Bosons with three-body repulsion on the triangular bilayer at filling 1/2

Each site of the infinite triangular bilayer (one layer directly above the other) holds any number of bosons, n = b†b. A site has 6 in-plane bonds and 1 interlayer bond.
H = −Σ_in-plane K_ij − ½ Σ_interlayer K_ij + Σ u_i, with K_ij = b_i†b_j + h.c. and u = −(3/2)n(n − 1) + (10/3)n(n − 1)(n − 2).
Bound e, the lowest energy per site at mean density ⟨n⟩ = 1/2.

Bounds are rounded outwards (lower ones down, upper ones up). Gaps come from the printed numbers.

Anderson's bound writes H as a sum of overlapping cluster Hamiltonians h, each at least its lowest level. A chemical potential handles the density: replacing u by v = u + 7.3n shifts e by 3.65. Each h conserves N = Σ n, so small N can be diagonalized (levels at or near the minimum are rounded down, to certified floors). For the tail of large N, h is bounded by a sum of one-site floors, since ±K_ij ≤ n_i + n_j.
An in-plane bond has h = −K₁₂ + (2/13)(v₁ + v₂). On |1, 1⟩, |2, 0⟩ (symmetrized) it is [146/65, −2; −2, 116/65]. For N = 0…4 the lowest levels are 0, 0.123, 0.002, 0.28, 1.072. For whole n the floor is (20/39)n³ − (23/13)n² + (269/195)n ≥ 2n − 274/65 on each end, so h ≥ 2N − 548/65, which is at least 1.5692 from N = 5 on.
An interlayer bond has 1/2 times the h of an in-plane bond.
So e ≥ −3.65 + 3 × 0 + 1/2 × 0 ≥ −3.650.

For the star of bonds around a site, let h be 0.52u + 3.49n at the centre, plus the mean of 0.44u + 3.12n − 3K over its 6 in-plane neighbours, plus 0.04u + 0.25n − 0.25K for its interlayer neighbour. For N = 0…7 the lowest levels are 0, 0.043, 0.033, 0.011, −0.0051, −0.0042, 0.021, 0.076, and none is below 0.164 from there to N = 18. For whole n the floor is (26/15)n³ − 5.98n² + (673/150)n ≥ n − 3.08 on the centre, (11/45)n³ − (253/300)n² + (557/900)n ≥ n − 2.18 on each of 6 tips and (2/15)n³ − 0.46n² + (49/150)n ≥ n − 2.56 on one tip, so h ≥ N − 18.72, which is at least 0.28 from N = 19 on. The stars add up to H with u replaced by u + 6.86n, so e ≥ −3.43 − 0.0051 ≥ −3.436.

Trial states bound e from above. The best Gutzwiller product of one-site states that was found has probabilities P(0), P(1), … ≈ 0.601, 0.303, 0.091, 0.005, <0.001, … with |⟨b⟩| = 0.70. From its unrounded amplitudes, on-site energy −0.214 and hopping −3.18 give e ≤ −3.394. Products of clusters of 2 sites, holding 1/6 of the in-plane bonds, give −3.394. Those of 3 sites, holding 1/3 of the in-plane bonds, give −3.395. Those of 4 sites, holding 5/12 of the in-plane bonds, give −3.396.

In the table, a cluster's bonds first have equal weights within a class, each with its share of its ends. Then each u, n and bond gets its own weight. The chemical potential is optimized for every entry. Sectors up to the listed N (lower for a row's smaller clusters) are certified one by one, on symmetric states, which hold the lowest level by Perron–Frobenius. A star's rim is the bonds among its tips. Gaps from the reweighted bounds to −3.396 are relative to T = 3.18, the size of the hopping energy in the cluster product.
clusters | sites | N ≤ | states in the largest sector | e ≥ (equal) | e ≥ (reweighted) | gap | seconds
bonds | 2, 2 | 24 | 13 | −3.647 | −3.647 | 7.9% | 0.2
triangles + interlayer bonds | 3, 2 | 8 | 10 | −3.546 | −3.530 | 4.2% | 0.1
two triangles on one bond + interlayer bonds | 4, 2 | 10 | 91 | −3.502 | −3.479 | 2.6% | 0.2
stars | 8 | 19 | 5636 | −3.436 | −3.436 | 1.3% | 3
stars with their rims | 8 | 19 | 58627 | −3.435 | −3.435 | 1.2% | 25

For the stars with their rims, leaving the weights of n, of u or of the bonds unoptimized gives −3.435, −3.435 or −3.435. With all weights free, also making equivalent sites agree on every P(n) up to n = 4 adds nothing visible. At the reweighted optimum (−3.435) the 8-site cluster has N = 4, and P(n) ≈ 0.591, 0.321, 0.085, 0.003, <0.001, … on a site of degree 7, against 0.601, 0.303, 0.091, 0.005, <0.001, … in the cluster product. Thus −3.435 ≤ e ≤ −3.396.

With the hopping scaled by s, using reweighted stars:
s | e ≥ | Gutzwiller e ≤ | its largest |⟨b⟩|
1/4 | −1.114 | −1.076 | 0.65
1/2 | −1.855 | −1.821 | 0.69
3/4 | −2.638 | −2.602 | 0.70
5/4 | −4.240 | −4.191 | 0.70
3/2 | −5.046 | −4.991 | 0.70
2 | −6.663 | −6.598 | 0.70
As e is concave in s, the true hopping energy at s = 1 is at least (−6.663 + 3.396)/1 = −3.267 and at most (−3.396 + 1.855)/0.5 = −3.082.